Building a superpotential for the Deutsch potential, one function at a time

In the continuum in three dimensions, H = −½∇² + V(r) in atomic units, with V(r) = −(1 − e^(−5r))/r. Bound the lowest level E with ℓ = 0 and with ℓ = 1 by factorizing H. Errors are relative to the binding energy.

Bounds are rounded outwards (lower ones down, upper ones up). Errors come from the printed numbers, unless stated otherwise.

For ℓ = 0 and any φ(r), let A = d/dr − 1/r + φ. On reduced radial functions H = ½A†A + L, where L = V + ½(φ′ + 2φ/r − φ²), so E ≥ inf L (Barta), as A†A ≥ 0. If the solution of Au = 0 has a finite norm and energy, it gives the upper bound ⟨L⟩. Maximizing inf L is a convex problem. Of 27 candidate terms, each step adds the one that does best and can be rounded and proved in interval arithmetic, with near ties going to the shorter formula. A few of the others, picked by rank, are compared with it, using unrounded and uncertified optima. The tables give each step's bounds, L at a few radii, and the time to round and prove the lower bound. Errors are measured from the middle of the node count's interval.

1. Alone, a constant leaves an error of 13%. Using 1/(5 + r) instead would make it 2.4 times as large, and using e^(−0.2r) instead would make it 2.7 times as large. With φ = 0.97, L = −0.03/r − 0.47045 + e^(−5r)/r ≥ −0.495, tightest at r ≈ 1.1. Here u = r exp(−0.97r).
2. Adding r/√(0.25 + r²) removes 92% of the error. That gain would be 84% as large with e^(−2r), 33% with r e^(−4r²) and under 1% with 1/r. With φ = 0.17 + 0.743r/√(0.25 + r²), L = −0.83/r − 0.01445 + 1.1145/√(0.25 + r²) − 0.12631r/√(0.25 + r²) − 0.2760245r²/(0.25 + r²) − 0.3715r²/(0.25 + r²)^(3/2) + e^(−5r)/r ≥ −0.4424, tightest at r ≈ 1.4. Here u = r exp(−0.17r − 0.743√(0.25 + r²)).
3. Adding 1/(0.5 + r) removes 67% of the error. That gain would be 96% as large with r/√(4 + r²), 89% with r/(1 + r²) and under 1% with 1/r. With φ = 0.3 + 0.6334r/√(0.25 + r²) − 0.0526/(0.5 + r), φ′ = 1.2668/(1 + 4r²)^(3/2) + 0.2104/(1 + 2r)² and L ≥ −0.4392, tightest at r ≈ 0.32 and 1.1.

A validated node count gives −0.4376473 < E < −0.4376472.
step | lower | error | upper | error | L(0.2) | L(0.79) | L(1.5) | L(2.7) | L(5) | time
1 | −0.495 | 13% | −0.423 | 3.3% | 1.219 | −0.484 | −0.490 | −0.482 | −0.476 | 6 ms
2 | −0.4424 | 1.1% | −0.437623 | 0.0055% | −0.4356 | −0.4362 | −0.4423 | −0.4379 | −0.4308 | 30 ms
3 | −0.4392 | 0.35% | −0.437625 | 0.0051% | −0.4053 | −0.4387 | −0.4391 | −0.4390 | −0.4382 | 60 ms

Refitting without one term multiplies the final unrounded error by 6.9 (a constant), 27 (r/√(0.25 + r²)) and 3.2 (1/(0.5 + r)). At step 3 the dual optimum (uncertified), the lowest-energy distribution that these terms can't rule out, puts probabilities 0.073, 0.397 and 0.530 at r ≈ 0.326, 0.997 and 2.31. Its ⟨r⟩ ≈ 1.64 and ⟨V⟩ ≈ −0.805 compare with the true 1.71 and −0.799.

For ℓ = 1, L = V + ½(φ′ + 4φ/r − φ²).

1. Alone, a constant leaves an error of 0.15%. Using 1/(20 + r) instead would make it 57 times as large, and using e^(−0.05r) instead would make it 68 times as large. With φ = 0.5, L = e^(−5r)/r − 0.125 ≥ −0.125, tightest at r = ∞. Here u = r² exp(−0.5r).

A validated node count gives −0.12481325 < E < −0.12481324.
step | lower | error | upper | error | L(1) | L(2.8) | L(4.7) | L(7.3) | L(10) | time
1 | −0.125 | 0.15% | −0.1248070 | 0.0050% | −0.11826 | −0.12500 | −0.12500 | −0.12500 | −0.12500 | 5 ms

These factorizations alone put the excitation energy between 0.3126 and 0.3144.